Local energies for a lattice exciton on a graph of five sites and eight bonds

The bonds ⟨ij⟩ are 1–2, 1–3, 2–3, 2–4, 2–5, 3–4, 3–5, 4–5. An electron hops with amplitude −t and a hole with −t′. They have energy U on the same site and V on bonded sites. Enclose the lowest eigenvalue E₀ for
  (a) t = 1; t′ = 1; U = −3; V = −2
  (b) t = 2; t′ = 1; U = −4; V = −2

Bounds are rounded outwards (lower ones down, upper ones up). Percentages come from the rounded numbers as printed.

(a) Let ψ depend on the particles' sites, in the order named. No off-diagonal element is positive, so by Perron–Frobenius some ground state is nonnegative and has every symmetry. Up to the site permutations (2 3) and (4 5), the amplitudes (with their weights) are ψ₁ on [1,1] (1), ψ₂ on [1,2] (2), ψ₃ on [1,4] (2), ψ₄ on [2,1] (2), ψ₅ on [2,2] (2), ψ₆ on [2,3] (2), ψ₇ on [2,4] (4), ψ₈ on [4,1] (2), ψ₉ on [4,2] (4), ψ₁₀ on [4,4] (2), ψ₁₁ on [4,5] (2). The weight w counts the configurations that share an amplitude. H is symmetric for the squared norm Σ wψ², and ⟨H⟩ = Σ wψ(Hψ)/Σ wψ². On the amplitudes, H acts as
  (Hψ)₁ = −3ψ₁ − 2ψ₂ − 2ψ₄
  (Hψ)₂ = −ψ₁ − 3ψ₂ − 2ψ₃ − ψ₅ − ψ₆
  (Hψ)₃ = −2ψ₂ − ψ₃ − 2ψ₇
  (Hψ)₄ = −ψ₁ − 3ψ₄ − ψ₅ − ψ₆ − 2ψ₈
  (Hψ)₅ = −ψ₂ − ψ₄ − 3ψ₅ − 2ψ₆ − 2ψ₇ − 2ψ₉
  (Hψ)₆ = −ψ₂ − ψ₄ − 2ψ₅ − 2ψ₆ − 2ψ₇ − 2ψ₉
  (Hψ)₇ = −ψ₃ − ψ₅ − ψ₆ − 4ψ₇ − ψ₁₀ − ψ₁₁
  (Hψ)₈ = −2ψ₄ − ψ₈ − 2ψ₉
  (Hψ)₉ = −ψ₅ − ψ₆ − ψ₈ − 4ψ₉ − ψ₁₀ − ψ₁₁
  (Hψ)₁₀ = −2ψ₇ − 2ψ₉ − 3ψ₁₀ − 2ψ₁₁
  (Hψ)₁₁ = −2ψ₇ − 2ψ₉ − 2ψ₁₀ − 2ψ₁₁
The row sums are −7, −8, −5, −8, −11, −10, −9, −5, −9, −9, −8, so E₀ ≥ −11 (Gershgorin).

For any positive ψ, the lowest level is a weighted average of the entry-by-entry ratios Hψ/ψ, as the overlap of ψ with that nonnegative ground state shows. So the least ratio is a lower bound (Barta), while ⟨H⟩ is an upper bound. ψ = (2, 3, 2, 3, 6, 5, 4, 2, 4, 4, 4) gives Hψ = (−18, −26, −16, −26, −50, −44, −37, −16, −37, −36, −32), with ratios of about −9, −8.67, −8, −8.67, −8.33, −8.8, −9.25, −8, −9.25, −9, −8. The least gives E₀ ≥ −37/4 = −9.25, and ⟨H⟩ = (−36 − 156 − 64 − 156 − 600 − 440 − 592 − 64 − 592 − 288 − 256)/(4 + 18 + 8 + 18 + 72 + 50 + 64 + 8 + 64 + 32 + 32) = −1622/185 ≤ −8.7675.

ψ = (7, 9, 6, 9, 18, 16, 14, 6, 14, 14, 13) gives Hψ = (−57, −80, −52, −80, −160, −142, −123, −52, −123, −124, −110), with ratios of about −8.14, −8.89, −8.67, −8.89, −8.89, −8.875, −8.79, −8.67, −8.79, −8.86, −8.46. The least gives E₀ ≥ −80/9 ≥ −8.8889, and ⟨H⟩ = (−399 − 1440 − 624 − 1440 − 5760 − 4544 − 6888 − 624 − 6888 − 3472 − 2860)/(49 + 162 + 72 + 162 + 648 + 512 + 784 + 72 + 784 + 392 + 338) ≤ −8.7896.

Hence −8.8889 ≤ E₀ ≤ −8.7896, a gap of 1.7% of the trial energy's depth below the best unsymmetrized configuration (at −3). Numerically (uncertified) E₀ ≈ −8.7927, so the lower bound has 97% of the slack.

(b) Now
  (Hψ)₁ = −4ψ₁ − 2ψ₂ − 4ψ₄
  (Hψ)₂ = −ψ₁ − 3ψ₂ − 2ψ₃ − 2ψ₅ − 2ψ₆
  (Hψ)₃ = −2ψ₂ − ψ₃ − 4ψ₇
  (Hψ)₄ = −2ψ₁ − 4ψ₄ − ψ₅ − ψ₆ − 4ψ₈
  (Hψ)₅ = −2ψ₂ − ψ₄ − 4ψ₅ − 3ψ₆ − 2ψ₇ − 4ψ₉
  (Hψ)₆ = −2ψ₂ − ψ₄ − 3ψ₅ − 2ψ₆ − 2ψ₇ − 4ψ₉
  (Hψ)₇ = −2ψ₃ − ψ₅ − ψ₆ − 5ψ₇ − 2ψ₁₀ − 2ψ₁₁
  (Hψ)₈ = −4ψ₄ − 2ψ₈ − 2ψ₉
  (Hψ)₉ = −2ψ₅ − 2ψ₆ − ψ₈ − 5ψ₉ − ψ₁₀ − ψ₁₁
  (Hψ)₁₀ = −4ψ₇ − 2ψ₉ − 4ψ₁₀ − 3ψ₁₁
  (Hψ)₁₁ = −4ψ₇ − 2ψ₉ − 3ψ₁₀ − 2ψ₁₁
The row sums are −10, −10, −7, −12, −16, −14, −13, −8, −12, −13, −11, so E₀ ≥ −16.

ψ = (2, 3, 2, 3, 6, 5, 4, 2, 4, 4, 4) gives Hψ = (−26, −37, −24, −35, −72, −61, −51, −24, −52, −52, −44), with ratios of about −13, −12.33, −12, −11.67, −12, −12.2, −12.75, −12, −13, −13, −11. The least gives E₀ ≥ −13, and ⟨H⟩ = (−52 − 222 − 96 − 210 − 864 − 610 − 816 − 96 − 832 − 416 − 352)/(4 + 18 + 8 + 18 + 72 + 50 + 64 + 8 + 64 + 32 + 32) = −2283/185 ≤ −12.3405.

ψ = (7, 10, 7, 10, 20, 17, 15, 7, 15, 16, 14) gives Hψ = (−88, −125, −87, −119, −251, −214, −186, −84, −186, −196, −166), with ratios of about −12.57, −12.5, −12.43, −11.9, −12.55, −12.59, −12.4, −12, −12.4, −12.25, −11.86. The least gives E₀ ≥ −214/17 ≥ −12.5883, and ⟨H⟩ = (−616 − 2500 − 1218 − 2380 − 10040 − 7276 − 11160 − 1176 − 11160 − 6272 − 4648)/(49 + 200 + 98 + 200 + 800 + 578 + 900 + 98 + 900 + 512 + 392) ≤ −12.3642.

Hence −12.5883 ≤ E₀ ≤ −12.3642, a gap of 2.7% of the trial energy's depth below the best unsymmetrized configuration (at −4). Numerically E₀ ≈ −12.3715, so the lower bound has 97% of the slack.